Bounds on the pair-binding energy of a heptagonal bipyramid in the attractive Hubbard model

The nine sites have one orbital each, and the 21 bonds are 1–2–…–8, 1–7, 1–8, 1–9, 2–8, 2–9, 3–8, 3–9, 4–8, 4–9, 5–8, 5–9, 6–8, 6–9 and 7–9. The Hamiltonian is H = −t Σ hᵢⱼ + U Σ nᵢ↑nᵢ↓, where hᵢⱼ = Σσ (c†ᵢσ cⱼσ + h.c.) hops along a bond. Here t = 1 and U = −6, so energies are in units of t.

E(N) is the lowest energy of this finite lattice model with N electrons and any spin. We bound Δ = E(10) + E(8) − 2E(9).

Bounds are rounded outwards (lower ones down, upper ones up). Differences and percentages come from the printed numbers.

The one-electron levels are −4.873, −1.247 (twice), 0, 0.445 (twice), 1.802 (twice) and 2.873, so nine free electrons leave an open shell, with one in the two orbitals at 0.445.

energy | N = 8 | N = 9 | N = 10 | second difference
free electrons | −14.734 | −14.289 | −13.844 | 0.000
least interaction energy | −24 | −24 | −30 | −6
best determinant found (upper bounds) | −29.071 | −30.326 | −34.393 | −2.812
Lanczos vector (upper bounds) | −30.548 | −31.784 | −36.057 | −3.037

The Lanczos vectors have spins 0, 1/2 and 0. To prove Δ < 0, a lower bound on E(9) must exceed the mean of its neighbours' upper bounds, −33.3025. For each N we minimize ⟨H⟩ over moments for which ⟨A†B⟩ is a positive semidefinite matrix and ⟨A†(Σnᵢ − N)⟩ = 0, averaging over the 28 permutations of the sites that preserve H, and verify the dual solution in interval arithmetic. For N = 9 every multiplet has a member with total Sᶻ = ½, so that is fixed too. Rung 0 draws A and B from 1, cᵢσ, nᵢ, nᵢ↑nᵢ↓, cᵢ↑cᵢ↓ and the spins Sᵢ, and each later rung adds a family, all together with adjoints, spin-rotated images and i ↔ j.

rung | added | most moments | seconds | E(8) ≥ | E(9) ≥ | E(10) ≥ | Δ ≥ | Δ ≤
0 | – | 59 | 0.2 | −38.734 | −38.289 | −43.844 | −19.010 | 9.973
1 | nᵢ↓cᵢ↑ on the 9 sites | 81 | 0.2 | −32.058 | −33.911 | −37.583 | −6.073 | 1.217
2 | c†ⱼ↓cᵢ↑cᵢ↓ on the 21 bonds | 216 | 0.5 | −31.962 | −33.742 | −37.389 | −5.783 | 0.879
3 | nᵢcⱼ↑ on the 21 bonds | 409 | 1.4 | −30.997 | −32.863 | −36.531 | −3.960 | −0.879
4 | c†c and cc on all 36 pairs (the D, Q and G conditions) | 626 | 3.2 | −30.856 | −32.583 | −36.366 | −3.654 | −1.439
5 | c†ₖ↓cᵢ↑cᵢ↓ on the 15 pairs i, k two bonds apart | 812 | 4.5 | −30.772 | −32.418 | −36.292 | −3.496 | −1.769
6 | nᵢcₖ↑ on the 15 pairs i, k two bonds apart | 908 | 8.1 | −30.743 | −32.315 | −36.255 | −3.430 | −1.975
7 | Sᶻᵢcⱼ↑ + S⁻ᵢcⱼ↓ on the 21 bonds | 1283 | 18 | −30.716 | −32.283 | −36.239 | −3.387 | −2.039

Rung 3 is the first to prove Δ < 0, so no chemical potential makes N = 9 the ground state. Moving one electron between two separate copies that hold 9 each lowers their total energy by 2.039 to 3.387. The last brackets on the three energies are 0.168, 0.499 and 0.182 wide, which makes that on Δ 1.348 wide, or 44% of the trial states' |Δ|.

Rung 7 gives these bounds when it is told less about the sector. With only the mean number fixed, it admits an equal mixture of 8 and 10 electrons, so no list of operators could prove Δ < 0.

rung 7 with | E(8) ≥ | E(9) ≥ | E(10) ≥ | Δ ≥ | Δ ≤
no condition on Sᶻ | −30.716 | −33.524 | −36.239 | −3.387 | 0.443
only ⟨Σnᵢ⟩ = N | −30.716 | −33.524 | −36.239 | −3.387 | 0.443

These are some of the last rung's uncertified moments, with the symmetry-averaged trial states' in brackets.

moment | N = 8 | N = 9 | N = 10
⟨n₁⟩ | 0.930 (0.950) | 0.957 (0.927) | 1.099 (1.101)
⟨n₈⟩ | 0.744 (0.675) | 1.150 (1.255) | 1.152 (1.145)
Σ⟨nᵢ↑nᵢ↓⟩ | 3.299 (3.290) | 3.526 (3.422) | 4.322 (4.311)

Around other electron numbers, rung 7 gives:

N | E(N) ≥ | E(N) ≤ | Δ ≥ | trial Δ | Δ ≤
5 | −20.263 | −19.995 | – | – | –
6 | −24.786 | −24.654 | 2.446 | 3.173 | 3.437
7 | −26.599 | −26.140 | −3.222 | −2.922 | −2.004
8 | −30.716 | −30.548 | 2.214 | 3.172 | 3.508
9 | −32.283 | −31.784 | −3.387 | −3.037 | −2.039
10 | −36.239 | −36.057 | 2.222 | 3.225 | 3.589
11 | −37.609 | −37.105 | −3.404 | −3.076 | −2.068
12 | −41.375 | −41.229 | 2.381 | 3.194 | 3.486
13 | −42.468 | −42.159 | – | – | –